A quantum dot of 14 unit cubes in three layers

Layer 1:
· · · · ·
· A · · ·
B · · · ·
· · · · ·

Layer 2:
· · · C ·
· D · E ·
F G H I J
· · K · ·

Layer 3:
· · · · ·
· · · · ·
· · L · ·
· M N · ·

Layers are stacked along z, with x to the right and y up the page. Bound the lowest eigenvalue λ of the continuum −∇² in the union of A to N, with ψ = 0 on its surface. Where is the coarse lower bound's slack?

Bounds are rounded outwards (lower ones down, upper ones up). Gaps come from the printed bounds.

Enlarging the dot lowers λ, so the enclosing 5×4×3 box gives λ ≥ π²(1/25 + 1/16 + 1/9) ≥ 2.108. The ball of the same volume 14, with a radius just under 1.4952, lies lower too (Faber–Krahn), so λ ≥ π²/1.4952² ≥ 4.414. Along a wall-to-wall chord of length ℓ, the kinetic energy is at least π²/ℓ² per unit probability. Summed over the axis-parallel chords through a point, 1/ℓ² is 1/25 + 1/4 + 1/4 = 27/50 in H; 1/4 + 1/4 + 1/4 = 3/4 in N; 1/25 + 1/9 + 1 = 259/225 in I; 1/25 + 1/4 + 1 = 129/100 in F and G; 1/4 + 1/4 + 1 = 3/2 in D, K and L; 1/25 + 1 + 1 = 51/25 in J; and no less in A, B, C, E and M. So λ ≥ 27π²/50 ≥ 5.329.

A plane section, which costs at least its own lowest level (certified separately), can replace two of the chords. Each cube then pays for its section and for the chord normal to it.

normal | sections and their lower bounds | a cheapest cube | λ ≥
x | HKLN 4.93; ADG 9.58; CEI 10.96; BF 12.33; J, M 19.73 | H: 4.93 + π²/25 | 5.32
y | BFGHIJL 7.94; KMN 9.58; AD 12.33; C, E 19.73 | I: 7.94 + π²/9 | 9.03
z | CDEFGHIJK 6.91; LMN 9.58; A, B 19.73 | D: 6.91 + π²/4 | 9.37

The inscribed 1×2×2 box HKLN gives λ ≤ 3π²/2 ≤ 14.81. A better trial state mixes the normalized ground states of three boxes, each extended by zero: u₁ on HKLN (1×2×2, level 14.81), u₂ on FGHIJ (5×1×1, level 20.14) and u₃ on MN (2×1×1, level 22.21). Where they overlap, (∫uᵢuⱼ, ∫∇uᵢ·∇uⱼ) is (0.203, 1.09) for u₁u₂; (0.216, 1.61) for u₁u₃. These are rounded to the safe side, and ψ = 10u₁ + 3u₂ + 2u₃ has ∫ψ² ≥ 133.82 and ∫|∇ψ|² ≤ 1880.9, so λ ≤ 14.06.

Hersch's method gives each shared face its own number p, and adds p∫ψ² over that face to the energy on one side and −p∫ψ² on the other, which changes nothing in total. Each cube then separates into intervals with these Robin coefficients at their ends (∞ at walls), and λ is at least the lowest cube's level. The table gives each interval's two coefficients and its ground state, with rounded constants and coordinates measured within the cube, and adds up the exact levels, each rounded down.

cube | x ends: ground state | y | z | level ≥
A | (∞, ∞): sin(πx) | (∞, ∞): sin(πy) | (∞, −2.9): sinh(2.88z) | 9.86 + 9.86 − 8.31 = 11.41
B | (∞, ∞): sin(πx) | (∞, ∞): sin(πy) | (∞, −2.9): sinh(2.88z) | 9.86 + 9.86 − 8.31 = 11.41
C | (∞, ∞): sin(πx) | (−2.9, ∞): sinh(2.88(1−y)) | (∞, ∞): sin(πz) | 9.86 − 8.31 + 9.86 = 11.41
D | (∞, ∞): sin(πx) | (−2.1, ∞): sinh(2.03(1−y)) | (2.9, ∞): sin(2.44(1−z)) | 9.86 − 4.12 + 5.96 = 11.70
E | (∞, ∞): sin(πx) | (−2.8, 2.9): sinh(2.80(1−y) + 2.0) | (∞, ∞): sin(πz) | 9.86 − 7.84 + 9.86 = 11.88
F | (∞, −2.1): sinh(2.03x) | (∞, ∞): sin(πy) | (2.9, ∞): sin(2.44(1−z)) | −4.12 + 9.86 + 5.96 = 11.70
G | (2.1, −1.9): sinh(1.90x + 1.5) | (∞, 2.1): sin(2.31y) | (∞, ∞): sin(πz) | −3.60 + 5.33 + 9.86 = 11.59
H | (1.9, 2): cos(1.70x − 0.84) | (1.1, ∞): sin(2.06(1−y)) | (∞, 1.1): sin(2.06z) | 2.90 + 4.24 + 4.24 = 11.38
I | (−2, 2.9): sinh(1.99(1−x) + 0.84) | (∞, 2.8): sin(2.43y) | (∞, ∞): sin(πz) | −3.95 + 5.89 + 9.86 = 11.80
J | (−2.9, ∞): sinh(2.88(1−x)) | (∞, ∞): sin(πy) | (∞, ∞): sin(πz) | −8.31 + 9.86 + 9.86 = 11.41
K | (∞, ∞): sin(πx) | (∞, −1.1): sinh(0.553y) | (∞, −0.2): sin(1.43z) | 9.86 − 0.31 + 2.05 = 11.60
L | (∞, ∞): sin(πx) | (−0.2, ∞): sin(1.43(1−y)) | (−1.1, ∞): sinh(0.553(1−z)) | 9.86 + 2.05 − 0.31 = 11.60
M | (∞, −2.9): sinh(2.88x) | (∞, ∞): sin(πy) | (∞, ∞): sin(πz) | −8.31 + 9.86 + 9.86 = 11.41
N | (2.9, ∞): sin(2.44(1−x)) | (∞, 0.2): sin(1.69y) | (0.2, ∞): sin(1.69(1−z)) | 5.96 + 2.85 + 2.85 = 11.66

Hence λ ≥ 11.38, set by H, which beats the planes' 9.37. Subdividing tightens this. Each row below uses the optimal p on its grid for the lower bound, and Rayleigh–Ritz with piecewise triquadratic functions for the upper one. Graded parts grow as 1:3:5 from both ends.

parts per side | numbers p | functions | lower | upper | gap/upper | time
1 | 14 | 29 | 11.55 | 13.33 | 13% | 10 ms
2 equal | 224 | 507 | 11.95 | 13.06 | 8.5% | 40 ms
4 equal | 2240 | 5495 | 12.41 | 12.93 | 4.0% | 0.4 s
4 graded | 2240 | 5495 | 12.55 | 12.90 | 2.7% | 0.5 s
6 graded | 8064 | 20339 | 12.70 | 12.88 | 1.4% | 3.0 s

With undivided cubes, the best p makes all 14 levels equal, and their Lagrange multipliers act as probabilities. On the best trial state the 14 inequalities have a total slack of 12.88 − 11.55 ≈ 1.3. The shares, uncertified, are:

cube | multiplier | trial probability | slack
H | 37.9% | 38.3% | 48.9%
N | 17.6% | 19.2% | 20.7%
L | 15.3% | 17.7% | 5.1%
K | 15.3% | 17.7% | 5.0%
G | 5.4% | 2.9% | 8.9%
I | 4.6% | 2.8% | 7.8%
M | 2.1% | 1.0% | 2.7%
D | 1.0% | 0.2% | 0.5%
E | 0.5% | 0.1% | 0.3%
the other five together | 0.3% | 0.1% | 0.1%